Four estimates tested against bounds for the quantum Blume–Capel model on a triangle

The bonds ⟨ij⟩ are 1–2, 1–3, 2–3. For spins 1, H = Σ J SᵢᶻSⱼᶻ + Σ D (Sᵢᶻ)² − Σ h Sᵢˣ. On which side of the lowest eigenvalue E₀ do the usual estimates from three moments of a state φ fall?
  J = 1; D = 2; h = 2; φ is spread over all configurations

Bounds are rounded outwards (lower ones down, upper ones up), while estimates and Ritz values are rounded to the nearest. Percentages come from the rounded numbers as printed.

To avoid roots, write each coefficient as ψ times √2 for every site with Sᶻ = 0. No off-diagonal element is positive, so by Perron–Frobenius some ground state is nonnegative and has every symmetry. Up to the site permutations (1 2 3) and (1 2), and flipping all spins, the amplitudes (with their weights) are ψ₁ on ↑↑↑ (2), ψ₂ on ↑↑0 (12), ψ₃ on ↑↑↓ (6), ψ₄ on ↑00 (24), ψ₅ on ↑0↓ (12), ψ₆ on 000 (8). The weight w counts the configurations that share an amplitude, times 2 for each site with Sᶻ = 0. H is symmetric for the squared norm Σ wψ², and ⟨H⟩ = Σ wψ(Hψ)/Σ wψ². On the amplitudes, H acts as
  (Hψ)₁ = 9ψ₁ − 6ψ₂
  (Hψ)₂ = −ψ₁ + 5ψ₂ − ψ₃ − 4ψ₄
  (Hψ)₃ = −2ψ₂ + 5ψ₃ − 4ψ₅
  (Hψ)₄ = −2ψ₂ + 2ψ₄ − 2ψ₅ − 2ψ₆
  (Hψ)₅ = −2ψ₃ − 4ψ₄ + 3ψ₅
  (Hψ)₆ = −6ψ₄

φ = (1, 1, 1, 1, 1, 1) has Hφ = (3, −1, −1, −4, −3, −6) and H²φ = (33, 9, 9, 12, 9, 24). Its means of H, H² and H³ are −192/64, 816/64, −2592/64, so its energy is η = −3, with variance σ² = 15/4 and third central moment κ = 81/4. In the span of φ and Hφ, the Ritz values are η + y ± √(y² + σ²) with y = κ/(2σ²), here −3/10 ± √(729/100 + 15/4) ≈ −3.623, 3.023, and φ's squared overlap with the lower state is p = [1 + y/√(y² + σ²)]/2 ≈ 0.906.

For any positive ψ, the lowest level is a weighted average of the entry-by-entry ratios Hψ/ψ, as the overlap of ψ with that nonnegative ground state shows. So the least ratio is a lower bound (Barta), while ⟨H⟩ is an upper bound. ψ = (10, 20, 17, 37, 27, 59) gives Hψ = (−30, −75, −63, −138, −101, −222), with ratios of about −3, −3.75, −3.71, −3.73, −3.74, −3.76. The least gives E₀ ≥ −222/59 ≥ −3.7628, and ⟨H⟩ = (−600 − 18000 − 6426 − 122544 − 32724 − 104784)/(200 + 4800 + 1734 + 32856 + 8748 + 27848) ≤ −3.7418.

Hence −3.7628 ≤ E₀ ≤ −3.7418, a gap of 0.56% of the trial energy's depth below the best unsymmetrized configuration (at 0). Numerically (uncertified) E₀ ≈ −3.7420, so the lower bound has over 99% of the slack.

Set against that enclosure, the estimates from φ (with the Ritz values and p unrounded) are
  Weinstein, η − σ: −4.936, below E₀
  Temple, η − σ²/(β − η) with the upper Ritz value for β: −3.623, above E₀
  Davidson, which multiplies the lower Ritz value's gain on η by 2 − p: −3.681, above E₀
  connected moments, η − σ⁴/κ: −3.694, above E₀
Temple's formula has returned the lower Ritz value, an upper bound: it needs a β that is at most the second level.